The terms of spin 2 of i²⁰ with a reversed quadrupole force: a test of Hund's first rule by pair counting

20 electrons occupy the 26 states of one l = 6 shell, without spin–orbit coupling. With n_λ the number of pairs of orbital angular momentum λ,
H = 100 n₀ − 60 n₁ − 38 n₂ − 68 n₃ − 30 n₄ − 29 n₅ + 14 n₆ + 19 n₇ + 50 n₈ + 34 n₉ + 39 n₁₀ − 26 n₁₁ − 34 n₁₂,
scaled and rounded from Coulomb repulsion on a sphere's surface, with the monopole part dropped and the quadrupole part reversed. Bound E, the lowest of the 737 terms of spin 2, and compare it with the term that Hund's rules pick.

Bounds are rounded outwards (lower ones down, upper ones up), the certificate's collected terms down, and the distance to Hund's term down. Gaps and percentages come from the printed numbers.

Hund's term ⁷(L = 21) occurs once and contains the determinant with m = 6, …, −6 up and m = 6, 5, 4, 3, 2, 1, 0 down. That has n₀ = 7/13, n₁ = 63/13, n₂ = 35/13, n₃ ≈ 11.65, n₄ = 63/13, n₅ ≈ 18.88, n₆ = 7, n₇ ≈ 26.59, n₈ = 119/13, n₉ ≈ 34.90, n₁₀ = 147/13, n₁₁ ≈ 44.14 and n₁₂ = 175/13, so, from the unrounded numbers, E(⁷(L = 21)) ≈ −741.13. Likewise m = 6, 5, 4, 3, 2, 1, 0, −1, −2, −3, −4, −5 up and m = 6, 5, 4, 3, 2, 1, 0, −1 down is a ⁵(L = 26) state with n₀ = 7/13, n₁ = 63/13, n₂ = 35/13, n₃ = 147/13, n₄ = 63/13, n₅ ≈ 18.21, n₆ = 7, n₇ ≈ 25.60, n₈ ≈ 9.24, n₉ ≈ 34.00, n₁₀ ≈ 12.33, n₁₁ ≈ 44.03 and n₁₂ ≈ 15.36, so, from the unrounded numbers, E ≤ −765.5.

Minimizing ⟨H⟩ over mean n_λ ≥ 0, under conditions that every state obeys, bounds E from below. Of the 190 pairs, spin 2 makes Y = n₁ + n₃ + n₅ + n₇ + n₉ + n₁₁ = S(S + 1)/2 + 3·20·18/8 = 138 triplets. So E ≥ −11360.0, at n₂ = 52 and n₃ = 138. The squares of the charge and spin multipoles of rank k ≤ 12 can't be negative: G_k = 20 + 2 Σ R_k n_λ ≥ 0 and G′_k = 60 + 2 (Σ_(λ odd) − 3 Σ_(λ even)) R_k n_λ ≥ 0, with the 6j symbol R_k = 13(−1)^λ{6 6 λ; 6 6 k}. The six holes form pairs too. In a channel of w = 2λ + 1 (singlet) or 3(2λ + 1) (triplet) states, reordering the operators counts h_λ = n_λ + w(1 − 2·20/26) ≥ 0 of them, so n₀ ≥ 7/13, n₁ ≥ 63/13, n₂ ≥ 35/13, n₃ ≥ 147/13, n₄ ≥ 63/13, n₅ ≥ 231/13, n₆ ≥ 7, n₇ ≥ 315/13, n₈ ≥ 119/13, n₉ ≥ 399/13, n₁₀ ≥ 147/13, n₁₁ ≥ 483/13 and n₁₂ ≥ 175/13. With v particles unpaired (the seniority), the quasi-spin Casimir gives n₀ = (20 − v)(8 − v)/52. The levels divide into 43 with v = 4 and 694 with v = 6, so n₀ ≤ 16/13.

Each step imposes the violated condition that raises the bound most. Only the closest runners-up are named, and bounds come from the unrounded minima.
1. Imposing n₉ ≥ 399/13 gives E ≥ −8229.4, at n₂ = 52, n₃ ≈ 107.31 and n₉ = 399/13. In its place, G′₁₂ (which was −245) would give −8563.3, n₇ ≥ 315/13 would give −9252.0 and G₁ (which was −313) would give −9278.8.
2. Imposing n₇ ≥ 315/13 gives E ≥ −6121.4, at n₂ = 52, n₃ ≈ 83.08, n₇ = 315/13 and n₉ = 399/13. In its place, n₁₁ ≥ 483/13 would give −6669.0, G′₁₂ (which was −220) would give −6720.3 and G₁ (which was −256) would give −6986.1.
3. Imposing n₁₁ ≥ 483/13 gives E ≥ −4560.9, at n₂ = 52, n₃ = 597/13, n₇ = 315/13, n₉ = 399/13 and n₁₁ = 483/13. In its place, n₁₀ ≥ 147/13 would give −5250.7.
4. G′₂ = 60 − (2310 n₀ − 715 n₁ + 1827 n₂ − 460 n₃ + 840 n₄ − 85 n₅ − 315 n₆ + 266 n₇ − 1110 n₈ + 385 n₉ − 825 n₁₀ + 1452 n₁₂)/385 is −179 there. Imposing G′₂ ≥ 0 gives E ≥ −3548.7, at n₁ = 597/13, n₄ ≈ 46.80, n₆ ≈ 5.20, n₇ = 315/13, n₉ = 399/13 and n₁₁ = 483/13. In its place, n₁₀ ≥ 147/13 would give −3690.2.
5. Imposing n₅ ≥ 231/13 gives E ≥ −2571.4, at n₁ = 366/13, n₄ ≈ 37.11, n₅ = 231/13, n₆ ≈ 14.89, n₇ = 315/13, n₉ = 399/13 and n₁₁ = 483/13. In its place, G₁ (which was −115) would give −2962.4.
6. G₁ = 20 − (42 n₀ + 41 n₁ + 39 n₂ + 36 n₃ + 32 n₄ + 27 n₅ + 21 n₆ + 14 n₇ + 6 n₈ − 3 n₉ − 13 n₁₀ − 24 n₁₁ − 36 n₁₂)/21 is −98.6 there. Imposing G₁ ≥ 0 gives E ≥ −2079.2, at n₃ = 366/13, n₄ ≈ 14.16, n₅ = 231/13, n₇ = 315/13, n₉ = 399/13, n₁₀ ≈ 20.88, n₁₁ = 483/13 and n₁₂ ≈ 16.96. In its place, G′₁₁ (which was −52) would give −2308.5.
7. G′₁ = 60 + (126 n₀ − 41 n₁ + 117 n₂ − 36 n₃ + 96 n₄ − 27 n₅ + 63 n₆ − 14 n₇ + 18 n₈ + 3 n₉ − 39 n₁₀ + 24 n₁₁ − 108 n₁₂)/21 is −41.7 there. Imposing G′₁ ≥ 0 gives E ≥ −1923.3, at n₃ ≈ 24.51, n₄ ≈ 17.43, n₅ = 231/13, n₇ = 315/13, n₉ = 399/13, n₁₀ ≈ 20.74, n₁₁ = 204/5 and n₁₂ ≈ 13.84. In its place, n₀ ≥ 7/13 would give −1980.5.
8. Imposing n₀ ≥ 7/13 gives E ≥ −1824.5, at n₀ = 7/13, n₃ ≈ 24.51, n₄ ≈ 16.67, n₅ = 231/13, n₇ = 315/13, n₉ = 399/13, n₁₀ ≈ 21.14, n₁₁ = 204/5 and n₁₂ ≈ 13.65. In its place, n₂ ≥ 35/13 would give −1848.1.
9. Imposing n₂ ≥ 35/13 gives E ≥ −1749.3, at n₀ = 7/13, n₂ = 35/13, n₃ ≈ 24.51, n₄ ≈ 13.24, n₅ = 231/13, n₇ = 315/13, n₉ = 399/13, n₁₀ ≈ 22.51, n₁₁ = 204/5 and n₁₂ ≈ 13.02. In its place, n₈ ≥ 119/13 would give −1770.2.
10. Imposing n₈ ≥ 119/13 gives E ≥ −1695.0, at n₀ = 7/13, n₂ = 35/13, n₃ ≈ 24.51, n₄ ≈ 10.85, n₅ = 231/13, n₇ = 315/13, n₈ = 119/13, n₉ = 399/13, n₁₀ ≈ 12.85, n₁₁ = 204/5 and n₁₂ ≈ 15.91. In its place, G₄ (which was −16) would give −1708.2.
11. G₆ = 20 + (14212 n₀ + 7106 n₁ − 1938 n₂ − 6460 n₃ − 3800 n₄ + 2451 n₅ + 5253 n₆ + 1086 n₇ − 4710 n₈ − 2365 n₉ + 5797 n₁₀ − 2904 n₁₁ + 484 n₁₂)/7106 is −19.3 there. Imposing G₆ ≥ 0 gives E ≥ −1654.2, at n₀ = 7/13, n₁ ≈ 4.78, n₂ = 35/13, n₃ ≈ 19.33, n₅ = 231/13, n₆ ≈ 17.41, n₇ = 315/13, n₈ = 119/13, n₉ = 399/13, n₁₀ ≈ 1.80, n₁₁ ≈ 41.20 and n₁₂ ≈ 20.41. In its place, n₁ ≥ 63/13 would give −1675.6.
12. G₁₂ ≈ 20 + 2 n₀ − 1.7143 n₁ + 1.2571 n₂ − 0.7857 n₃ + 0.416 n₄ − 0.1849 n₅ + 0.0681 n₆ − 0.0204 n₇ + 0.0049 n₈ − 0.0009 n₉ + 0.0001 n₁₀ − 1×10⁻⁵ n₁₁ + 4×10⁻⁷ n₁₂ is −1.50 there. Imposing G₁₂ ≥ 0 gives E ≥ −1612.1, at n₀ = 7/13, n₁ ≈ 5.12, n₂ ≈ 4.29, n₃ ≈ 18.96, n₅ = 231/13, n₆ ≈ 14.20, n₇ = 315/13, n₈ = 119/13, n₉ = 399/13, n₁₀ ≈ 4.52, n₁₁ ≈ 41.23 and n₁₂ ≈ 19.29. In its place, n₁₀ ≥ 147/13 would give −1653.3.
13. Imposing n₁₀ ≥ 147/13 gives E ≥ −1590.5, at n₀ = 7/13, n₁ ≈ 8.37, n₂ ≈ 5.10, n₃ ≈ 15.44, n₄ ≈ 6.11, n₅ = 231/13, n₆ ≈ 3.11, n₇ = 315/13, n₈ = 119/13, n₉ = 399/13, n₁₀ = 147/13, n₁₁ ≈ 41.50 and n₁₂ ≈ 16.68. In its place, n₄ ≥ 63/13 would give −1595.0.
14. Imposing n₆ ≥ 7 gives E ≥ −1470.6, at n₀ = 7/13, n₁ ≈ 5.59, n₂ ≈ 7.69, n₃ ≈ 18.45, n₅ = 231/13, n₆ = 7, n₇ = 315/13, n₈ = 119/13, n₉ = 399/13, n₁₀ = 147/13, n₁₁ ≈ 41.27 and n₁₂ ≈ 16.31. In its place, G₃ (which was −9.4) would give −1489.1.
15. G₃ = 20 − (308 n₀ + 264 n₁ + 184 n₂ + 83 n₃ − 19 n₄ − 100 n₅ − 140 n₆ − 126 n₇ − 58 n₈ + 44 n₉ + 132 n₁₀ + 121 n₁₁ − 121 n₁₂)/154 is −6.7 there. Imposing G₃ ≥ 0 gives E ≥ −1398.7, at n₀ = 7/13, n₁ ≈ 5.78, n₂ ≈ 3.09, n₃ ≈ 17.43, n₄ ≈ 5.07, n₅ ≈ 18.72, n₆ = 7, n₇ = 315/13, n₈ = 119/13, n₉ = 399/13, n₁₀ = 147/13, n₁₁ ≈ 41.14 and n₁₂ ≈ 15.84. In its place, n₄ ≥ 63/13 would give −1410.1.
Now all 38 hold. For a certificate, subtract the conditions with rounded multipliers, collect terms, and give all 190 pairs the lowest coefficient:
H ≥ H − 65.496 h₉ − 40.5499 h₇ − 7.91553 G₁ − 4.6513 G′₁ − 112.485 h₀ − 87.265 h₈ − 14.3025 G₆ − 2.40883 G₁₂ − 75.3677 h₁₀ − 20.3698 h₆ − 11.9762 G₃ − 8.92526 (Y − 138)
≥ 5067.5279 − 34.0320 n₀ − 34.0325 n₁ − 34.0325 n₂ − 34.0325 n₃ − 34.0326 n₄ − 34.0326 n₅ − 34.0326 n₆ − 34.0326 n₇ − 34.0325 n₈ − 34.0325 n₉ − 34.0325 n₁₀ − 34.0325 n₁₁ − 34.0326 n₁₂
≥ 5067.5279 − 190·34.0326 ≥ −1398.7.

The best S = 2 vector in 831 determinants, with n_λ ≈ 0.59, 6.16, 3.11, 13.58, 5.58, 20.34, 7.27, 25.43, 9.18, 31.55, 11.32, 40.93, 14.95, gives E ≤ −1123.6. Its excess of 275.1 over −1398.7 comes from the certificate's terms (multiplier times value in the unrounded state), led by 14.3025·4.39 for G₆ (23%), 65.496·0.861 for h₉ (20%), 4.6513·11.0 for G′₁ (19%), 40.5499·1.20 for h₇ (18%) and 11.9762·2.87 for G₃ (12%). The linear program (20 ms) leaves a gap of 72% of 382.4, that vector's distance to ⁷(L = 21). For O cubic in the fermion operators, O†O + OO† ≥ 0 has no three-body part. These T1 and T2 conditions (0.3 s) raise the bound to −1284.8 (gap 42%).
So −543.7 ≤ E − E(⁷(L = 21)) ≤ −382.4, with the lower bound from the run with T1 and T2, whose own certificate isn't printed. The trial state proves that ⁷(L = 21) isn't the ground term.

Lower and upper bounds on the lowest term of each spin, measured from ⁷(L = 21):
S | how many | linear program | + T1, T2 | at most
3 | 94 | −477.2 | −353.6 | −286.2
2 | 737 | −657.6 | −543.7 | −382.4
1 | 1,795 | −672.6 | −617.9 | −529.7
0 | 1,170 | −672.6 | −596.7 | −503.3
These bounds leave S = 2, 1 or 0 open for the ground state.